Handy–Bessis bounds for a superconducting island with Josephson energy −10 cos φ + 3 sin 2φ + 1.2 sin 3φ

A superconducting island has H = 4n² + V in units of its charging energy e²/2C, with V = −10 cos φ + 3 sin 2φ + 1.2 sin 3φ. The phase φ has period 2π, and n = −i d/dφ counts Cooper pairs, with no cut-off. V has a local minimum of −12.5 at φ ≈ −0.456; a local maximum of 10.3 at φ ≈ −2.87. Bound the lowest level, E₀.

Bounds, including derived ones, are rounded outwards (lower ones down, upper ones up). Widths come from the printed numbers.

The lowest state has no node, so cₜ = ∫ψ cos tφ dφ and sₜ = ∫ψ sin tφ dφ are the moments of a positive measure. For a test function h, (H − E)h = R with
  R = −4h″ + (−10 cos φ + 3 sin 2φ + 1.2 sin 3φ − E)h.
At E = E₀, ∫Rψ dφ = 0. Taking h = cos tφ and sin tφ gives
  −5cₜ₊₁ + [4t² − E]cₜ − 5cₜ₋₁ + 0.6sₜ₊₃ + 1.5sₜ₊₂ − 1.5sₜ₋₂ − 0.6sₜ₋₃ = 0
  −0.6cₜ₊₃ − 1.5cₜ₊₂ + 1.5cₜ₋₂ + 0.6cₜ₋₃ − 5sₜ₊₁ + [4t² − E]sₜ − 5sₜ₋₁ = 0
With c₀ = 1, in terms of E, c₁, s₁, c₂, s₂ and c₃,
  s₃ = (5E + 50c₁ − 15s₂)/6
  c₄ = (15c₁ + 40s₁ − 10Es₁ + 6c₂ − 50s₂ − 15c₃)/6
  s₄ = (100 − 25E − 330c₁ + 20Ec₁ − 30s₁ + 100c₂ + 63s₂)/12
  c₅ = (90 − 250E − 2689c₁ − 900s₁ + 150Es₁ − 90c₂ + 2460s₂ − 60Es₂ + 225c₃)/36
  s₅ = (−500 + 125E + 1850c₁ − 100Ec₁ + 126s₁ − 1140c₂ + 40Ec₂ − 315s₂ + 200c₃)/24

Their Toeplitz matrix must be positive. Where that fails, some h has R > 0, which the integral above forbids at E₀. At E = −7.4,
  h = 955 + 800 cos φ − 200 sin φ + 200 cos 2φ − 200 sin 2φ + cos 3φ − 100 sin 3φ
  h″ = −800 cos φ + 200 sin φ − 800 cos 2φ + 800 sin 2φ − 9 cos 3φ + 900 sin 3φ
  R = 2707 − 2000 cos φ + 38.5 sin φ + 555 cos 2φ + 165 sin 2φ − 656.6 cos 3φ − 994 sin 3φ + 415 cos 4φ + 1280 sin 4φ + 270 cos 5φ + 121.5 sin 5φ + 60 cos 6φ + 0.6 sin 6φ
R is positive, with minimum 250 at φ ≈ −0.404. As h > 0 too, the local energy E + R/h exceeds E, and E₀ > −7.4 (Barta).
At E = −5,
  h = −450 − 700 cos φ + 100 sin φ − 200 cos 2φ + 160 sin 2φ − cos 3φ + 60 sin 3φ
  h″ = 700 cos φ − 100 sin φ + 800 cos 2φ − 640 sin 2φ + 9 cos 3φ − 540 sin 3φ
  R = 1526 − 464 cos φ − 1068.5 sin φ − 635 cos 2φ + 790 sin 2φ + 809 cos 3φ + 70 sin 3φ − 295 cos 4φ − 1020 sin 4φ − 186 cos 5φ − 121.5 sin 5φ − 36 cos 6φ − 0.6 sin 6φ
R is positive, with minimum 62 at φ ≈ 0.295. Here h changes sign at φ ≈ −1.96 and 2.37. Kept only where h < 0, so that hR < 0, the test function is a trial state of energy below E, so E₀ < −5.
The table has the best bounds found as more moments are used, each with an exactly checked h. Diagonalization guides the search for E. The interval's width is relative to the first excitation energy, E₁ − E₀ ≈ 8.58.

moments up to | matrix size | E₀ | width | seconds
harmonic 4 | 5 | [−10.8, −0.2] | 1.2 | 0.04
harmonic 6 | 7 | [−7.1, −5.3] | 0.21 | 0.04
harmonic 8 | 9 | [−6.389, −6.29] | 0.012 | 0.06
harmonic 10 | 11 | [−6.3422, −6.3388] | 4.0×10⁻⁴ | 0.09
harmonic 12 | 13 | [−6.340537, −6.340460] | 9.0×10⁻⁶ | 0.1
harmonic 14 | 15 | [−6.3404991, −6.3404977] | 1.6×10⁻⁷ | 0.2

E₀ is concave in the coefficient of sin 3φ in V, with slope ⟨sin 3φ⟩. The same method gives E₀ ≥ −6.2900632 at 0.9 and E₀ ≥ −6.3939005 at 1.5. The chords to E₀ ≤ −6.3404977 at 1.2 put ⟨sin 3φ⟩ in [−0.1781, −0.1681], and diagonalization gives −0.1731.

Perturbation theory about the free island multiplies its lowest state by 1 + h₁ + h₂ + …, with
  h₁ = (600 cos φ − 45 sin 2φ − 8 sin 3φ)/240
Its partial sums, of the terms as rounded, compare with the best bounds on E₀ as follows.

order | energy term | sum | (sum − nearer bound)/(E₁ − E₀)
0 and 1 | 0 | 0 | 0.74
2 | −10241/800 ≈ −12.80 | −12.80 | −0.75
3 | −7/16 ≈ −0.44 | −13.24 | −0.80
4 | ≈ 32.19 | 18.95 | 2.9
5 | ≈ 1.46 | 20.41 | 3.1
6 | ≈ −173.96 | −153.55 | −17

Let E* be the lowest level for V = −10 cos φ + 3 sin 2φ + 0.6 sin 3φ. With test functions h,
  R = −4h″ + (−10 cos φ + 3 sin 2φ + 0.6 sin 3φ − E)h
  −5cₜ₊₁ + [4t² − E]cₜ − 5cₜ₋₁ + 0.3sₜ₊₃ + 1.5sₜ₊₂ − 1.5sₜ₋₂ − 0.3sₜ₋₃ = 0
  −0.3cₜ₊₃ − 1.5cₜ₊₂ + 1.5cₜ₋₂ + 0.3cₜ₋₃ − 5sₜ₊₁ + [4t² − E]sₜ − 5sₜ₋₁ = 0
  s₃ = (5E + 50c₁ − 15s₂)/3
  c₄ = (15c₁ + 40s₁ − 10Es₁ + 3c₂ − 50s₂ − 15c₃)/3
  s₄ = (50 − 25E − 290c₁ + 10Ec₁ − 15s₁ + 50c₂ + 72s₂)/3
At E = −7,
  h = 510 + 450 cos φ − 100 sin φ + 100 cos 2φ − 100 sin 2φ + cos 3φ − 50 sin 3φ
  h″ = −450 cos φ + 100 sin φ − 400 cos 2φ + 400 sin 2φ − 9 cos 3φ + 450 sin 3φ
  R = 1155 − 905 cos φ + 103.5 sin φ + 15 cos 2φ + 115 sin 2φ − 307 cos 3φ − 669 sin 3φ + 175 cos 4φ + 535 sin 4φ + 105 cos 5φ + 31.5 sin 5φ + 15 cos 6φ + 0.3 sin 6φ
R is positive, with minimum 76 at φ ≈ −0.320. Also h > 0, so E* > −7.
At E = −5.3,
  h = −230 − 400 cos φ + 100 sin φ − 100 cos 2φ + 60 sin 2φ − cos 3φ + 40 sin 3φ
  h″ = 400 cos φ − 100 sin φ + 400 cos 2φ − 240 sin 2φ + 9 cos 3φ − 360 sin 3φ
  R = 883 − 692 cos φ + 1.5 sin φ − 95 cos 2φ − 232 sin 2φ + 308.7 cos 3φ + 614 sin 3φ − 115 cos 4φ − 470 sin 4φ − 78 cos 5φ − 31.5 sin 5φ − 12 cos 6φ − 0.3 sin 6φ
R is positive, with minimum 16 at φ ≈ −0.962. Here h changes sign at φ ≈ −2.21 and 1.84, so E* < −5.3.
Moments up to harmonic 14 put E* in [−6.24263034, −6.24263009], and E* − E₀ in [0.09786736, 0.09786901].